Forces and potentials from energy bounds for ¹A₁, ³B₂ and ³A₁ in He₃⁴⁺ (isosceles triangle with apex angle 75°, R = 1.25 bohr)

Two electrons move in the continuum around fixed nuclei: He(1) and He(3) are each a distance R from He(2), at an angle of 75°, where R = 1.25. In atomic units Ĥ = h₁ + h₂ + 1/r₁₂, with h = −∇²/2 − 2/r_He(1) − 2/r_He(2) − 2/r_He(3). Energies omit the nuclear repulsion, 2·4/1.25 + 4/1.522 ≈ 9.028. The point group is C2v, with He(1) at (0, 0.76, −0.33), He(2) at (0, 0, 0.66) and He(3) at (0, −0.76, −0.33). In each of the sectors ¹A₁ (totally symmetric), ³B₂ (transforming like y) and ³A₁, the levels are E₀ ≤ E₁ ≤ …, with each multiplet counted once. What does an enclosure of E₀ prove about the exact state?

Bounds are rounded outwards (lower ones and ρ down, upper ones up), and the factor 2λ + 2c − s is rounded up. Relative widths come from the printed numbers.

Certified lower bounds on the levels of h include −5.739 (1a₁), −4.350 (1b₂), −4.073 (2a₁), −2.393 (3a₁), −2.191 (4a₁) and −2.146 (2b₂). Their sums bound the levels of Ĥ, as the repulsion is positive. Bazley's projection, 1/r₁₂ ≥ (Q r₁₂ Q)⁻¹ with Q spanned by the pairs of 37 orbitals, restores part of it:

sector | some low configurations without repulsion | Bazley's E₀ ≥ | Bazley's E₁ ≥
¹A₁ | (1a₁)² −11.478, 1a₁ 2a₁ −9.812, (1b₂)² −8.700 | −10.460 | −8.755
³B₂ | 1a₁ 1b₂ −10.089, 1b₂ 2a₁ −8.423, 1a₁ 2b₂ −7.885 | −9.389 | −7.744
³A₁ | 1a₁ 2a₁ −9.812, 1a₁ 3a₁ −8.132, 1a₁ 4a₁ −7.930 | −9.084 | −7.587

A normalized ψ of K correlated Gaussians has λ = ⟨Ĥ⟩ and r = (Ĥ − λ)ψ. Even with half its kinetic energy, h is certified to stay above −7.8. So with T the electrons' kinetic energy and any s > 0, Ĥ + c ≥ (T + s)/2 for c = 15.6 + s/2. Given ρ ≤ E₁ and μ ≥ ⟨r|(Ĥ + c)⁻¹|r⟩, the weighted Temple inequality bounds λ − E₀ by ε = μ(ρ + c)/(ρ − λ). Where Bazley's bound on E₀ is closer, ε is the distance to that. The part χ of ψ orthogonal to the exact state lies above ρ and has ⟨χ|Ĥ − E₀|χ⟩ ≤ ε, so ‖χ‖² ≤ b = ε/(ρ − λ) and ⟨χ|T|χ⟩ ≤ τ = 2ε + (2λ + 2c − s)b. By hydrogen's inequality ⟨χ|1/r|χ⟩ ≤ ‖χ‖‖∇χ‖, its 1/r₁₂ is at most √(bτ), and its Σ1/r over both electrons twice that. For an operator A ≥ 0, √⟨A⟩ obeys the triangle inequality, so the exact mean lies between the two values (√⟨ψ|A|ψ⟩ ± √⟨χ|A|χ⟩)², once the larger is divided by 1 − b. Each step is rounded outwards, with μ covering the rounding of λ, and each ± has one more unit in its last digit for the rounding of the root before it.

¹A₁ has ρ = −8.755, s = 2 and c = 16.6. Some smaller bases give:

K | λ | μ | ε | b | τ | √(T in ψ) ± √τ | exact T
32 | −10.4107 | 0.00277 | 0.0132 | 0.00798 | 0.110 | 1.956 ± 0.333 | [2.6, 5.3]
64 | −10.41170 | 0.000330 | 0.00157 | 0.000948 | 0.0130 | 1.956 ± 0.116 | [3.38, 4.30]
128 | −10.411812 | 3.68×10⁻⁵ | 0.000175 | 0.000106 | 0.00146 | 1.9564 ± 0.0384 | [3.67, 3.98]

At K = 256 (45 s), λ = −10.4118236 and μ = 4.49×10⁻⁶. Rounding up, ε = 0.0000213, b = 0.0000213/1.6568236 = 1.29×10⁻⁵, τ = 2·0.0000213 + 10.38·1.29×10⁻⁵ = 0.000177 and √(bτ) = 4.78×10⁻⁵.

A | mean in ψ | its root ± √(bound in χ) | exact mean | relative width
T | 3.82761 | 1.9564 ± 0.0135 | [3.77, 3.89] | 3.1%
1/r₁₂ | 0.981323 | 0.99062 ± 0.00693 | [0.967, 0.996] | 3.0%
Σ1/r_He(1) | 2.388088 | 1.54534 ± 0.00979 | [2.357, 2.419] | 2.6%
Σ1/r_He(2) | 2.834201 | 1.68351 ± 0.00979 | [2.801, 2.868] | 2.4%

³B₂ has ρ = −7.744, s = 2 and c = 16.6. Some smaller bases give:

K | λ | μ | ε | b | τ | √(T in ψ) ± √τ | exact T
32 | −9.3740 | 0.00186 | 0.0102 | 0.00626 | 0.0984 | 2.237 ± 0.315 | [3.6, 6.6]
64 | −9.37468 | 0.000240 | 0.00131 | 0.000804 | 0.0127 | 2.238 ± 0.114 | [4.5, 5.6]
128 | −9.374769 | 2.72×10⁻⁵ | 0.000148 | 9.08×10⁻⁵ | 0.00143 | 2.2376 ± 0.0380 | [4.83, 5.18]

At K = 256 (46 s), λ = −9.3747777 and μ = 4.76×10⁻⁶. Rounding up, ε = 0.0000259, b = 0.0000259/1.6307777 = 1.59×10⁻⁵, τ = 2·0.0000259 + 12.46·1.59×10⁻⁵ = 0.000250 and √(bτ) = 6.31×10⁻⁵.

A | mean in ψ | its root ± √(bound in χ) | exact mean | relative width
T | 5.00677 | 2.2376 ± 0.0160 | [4.93, 5.08] | 3.0%
1/r₁₂ | 0.691811 | 0.83175 ± 0.00796 | [0.678, 0.706] | 4.0%
Σ1/r_He(1) | 2.64220 | 1.6255 ± 0.0114 | [2.605, 2.680] | 2.8%
Σ1/r_He(2) | 2.25229 | 1.5008 ± 0.0114 | [2.218, 2.287] | 3.1%

³A₁ has ρ = −7.587, s = 5 and c = 18.1. Some smaller bases give:

K | λ | μ | ε | b | τ | √(T in ψ) ± √τ | exact T
32 | −9.0665 | 0.00278 | 0.0175 | 0.0119 | 0.191 | 2.256 ± 0.439 | [3.3, 7.4]
64 | −9.06766 | 0.000373 | 0.00265 | 0.00179 | 0.0287 | 2.257 ± 0.171 | [4.3, 6.0]
128 | −9.067804 | 5.51×10⁻⁵ | 0.000392 | 0.000265 | 0.00425 | 2.2565 ± 0.0653 | [4.80, 5.40]

At K = 256 (41 s), λ = −9.0678224 and μ = 6.99×10⁻⁶. Rounding up, ε = 0.0000497, b = 0.0000497/1.4808224 = 3.36×10⁻⁵, τ = 2·0.0000497 + 13.07·3.36×10⁻⁵ = 0.000539 and √(bτ) = 0.000135.

A | mean in ψ | its root ± √(bound in χ) | exact mean | relative width
T | 5.09178 | 2.2565 ± 0.0234 | [4.98, 5.20] | 4.3%
1/r₁₂ | 0.72010 | 0.8486 ± 0.0118 | [0.700, 0.741] | 5.7%
Σ1/r_He(1) | 2.19440 | 1.4814 ± 0.0166 | [2.145, 2.245] | 4.6%
Σ1/r_He(2) | 3.05105 | 1.7467 ± 0.0166 | [2.99, 3.11] | 3.9%

The total energy E is E₀ ∈ [λ − ε, λ] plus the centres' own [9.0282, 9.0283]. The virial theorem gives the force on a uniform stretch, −R dE/dR = E + ⟨T⟩:

state | E | E + ⟨T⟩ | dE/dR | the frame tends to
¹A₁ | [−1.3837, −1.3835] | [2.3863, 2.5065] | [−2.006, −1.909] | expand
³B₂ | [−0.3467, −0.3464] | [4.5833, 4.7336] | [−3.79, −3.66] | expand
³A₁ | [−0.0397, −0.0395] | [4.9403, 5.1605] | [−4.13, −3.95] | expand

The exact means are ordered (with overlapping ones in braces) as follows.
T: ¹A₁ < {³B₂, ³A₁}
1/r₁₂: {³B₂, ³A₁} < ¹A₁
Σ1/r_He(1): ³A₁ < ¹A₁ < ³B₂
Σ1/r_He(2): ³B₂ < ¹A₁ < ³A₁